A one-dimensional mixture of three Bose gases with contact repulsion

Spinless particles fill an infinite line, with ħ = 1, total density 1 and pair potentials λc δ(x − x′). We bound the ground-state energy per particle, E, at λ = 0.02, 0.2, 0.5 and 2.

Species | Density | Mass | c with A | c with B | c with C
A (boson) | 0.1 | 1 | 2 | 1 | 0
B (boson) | 0.5 | 4 | 1 | 5 | 3
C (boson) | 0.4 | 2 | 0 | 3 | 3

Bounds on E and e(γ) are rounded outwards (lower ones down, upper ones up). Gaps come from the printed numbers.

A Lieb–Liniger gas of density n, inverse mass μ and coupling g has the energy density μn³e(γ)/2, with γ = g/(μn). Here e rises from γ at weak coupling to π²/3, and is enclosed from its integral equation, at the unrounded γ. The lowest state of any symmetry is bosonic, so this is a lower bound for any set of species that share μ and g. Split H into such pieces, where the μ's of those that hold a species add to at most its 1/mass, and the g's of those that hold a pair to at most its λc. The pieces' energies add to a lower bound.

λ | Piece | n | μ | g | γ | e(γ) ≥ | Energy
0.02 | AB | 0.6 | 0.037 | 0.02 | 0.901 | 0.5896 | 0.002356
0.02 | BC | 0.9 | 0.18 | 0.06 | 0.370 | 0.2835 | 0.018600
0.02 | A | 0.1 | 0.963 | 0.02 | 0.208 | 0.1702 | 0.000082
0.02 | B | 0.5 | 0.033 | 0.02 | 1.21 | 0.7388 | 0.001524
So E ≥ 0.02256.
0.2 | AB | 0.6 | 0.026 | 0.2 | 12.8 | 2.477 | 0.00696
0.2 | BC | 0.9 | 0.223 | 0.6 | 2.99 | 1.349 | 0.10965
0.2 | A | 0.1 | 0.974 | 0.2 | 2.05 | 1.068 | 0.00052
0.2 | B | 0.5 | 0.001 | 0.2 | 400 | 3.257 | 0.00020
So E ≥ 0.1173.
0.5 | BC | 0.9 | 0.25 | 1.46 | 6.49 | 1.981 | 0.1805
0.5 | A | 0.1 | 1 | 1 | 10.0 | 2.310 | 0.0012
0.5 | C | 0.4 | 0.25 | 0.04 | 0.400 | 0.3029 | 0.0024
So E ≥ 0.184. Unused coupling: AB 0.5, BB 1.04, BC 0.04.
2 | BC | 0.9 | 0.25 | 5.2 | 23.1 | 2.790 | 0.2542
2 | A | 0.1 | 1 | 4 | 40.0 | 2.984 | 0.0015
2 | C | 0.4 | 0.25 | 0.8 | 8.00 | 2.146 | 0.0172
So E ≥ 0.272. Unused coupling: AB 2, BB 4.8, BC 0.8.

From above, a group of species shares one Lieb–Liniger wavefunction, with μ averaged over its particles and g over its pairs. Groups that overlap are independent, and add the mean field λc n n′ for each two of their species. Separate domains divide the line; n is then the density inside one, and its energy is weighted by its share.

λ | Group | Domain (share) | n | μ | g | γ | e(γ) ≤ | Energy
0.02 | A | 1 (1) | 0.1 | 1 | 0.04 | 0.400 | 0.30292 | 0.000151
0.02 | BC | 1 (1) | 0.9 | 13/36 | 293/4050 | 0.223 | 0.18124 | 0.023856
Mean field adds 0.001000, so E ≤ 0.02501.
0.2 | A | 1 (0.42) | 5/21 | 1 | 0.4 | 1.68 | 0.933555 | 0.002646
0.2 | C | 1 (0.42) | 20/21 | 0.5 | 0.6 | 1.26 | 0.760342 | 0.068965
0.2 | B | 2 (0.58) | 25/29 | 0.25 | 1 | 4.64 | 1.70706 | 0.079289
So E ≤ 0.1509.
0.5 | A | 1 (0.45) | 2/9 | 1 | 1 | 4.50 | 1.682 | 0.0042
0.5 | C | 1 (0.45) | 8/9 | 0.5 | 1.5 | 3.38 | 1.446 | 0.1143
0.5 | B | 2 (0.55) | 10/11 | 0.25 | 2.5 | 11.0 | 2.378 | 0.1228
So E ≤ 0.242.
2 | A | 1 (0.49) | 10/49 | 1 | 4 | 19.6 | 2.7146 | 0.0057
2 | C | 1 (0.49) | 40/49 | 0.5 | 6 | 14.7 | 2.5603 | 0.1706
2 | B | 2 (0.51) | 50/51 | 0.25 | 10 | 40.8 | 2.9904 | 0.1796
So E ≤ 0.356.

Method | λ = 0.02 | λ = 0.2 | λ = 0.5 | λ = 2
E ≥, pieces of one species (0.02 s per λ) | 0.01232 | 0.0559 | 0.077 | 0.096
E ≥, pieces of up to two species (0.04 s) | 0.02256 | 0.1173 | 0.184 | 0.272
E ≥, pieces of up to three species (0.04 s) | 0.02256 | 0.1173 | 0.184 | 0.272
E ≤, all independent | 0.02533 | 0.1860 | 0.403 | 1.397
E ≤, one group | 0.02588 | 0.1776 | 0.318 | 0.542
E ≤, all apart | 0.03051 | 0.1861 | 0.312 | 0.503
E ≤, best grouping | 0.02501 | 0.1509 | 0.242 | 0.356
best gap/upper bound | 9.8% | 22% | 24% | 24%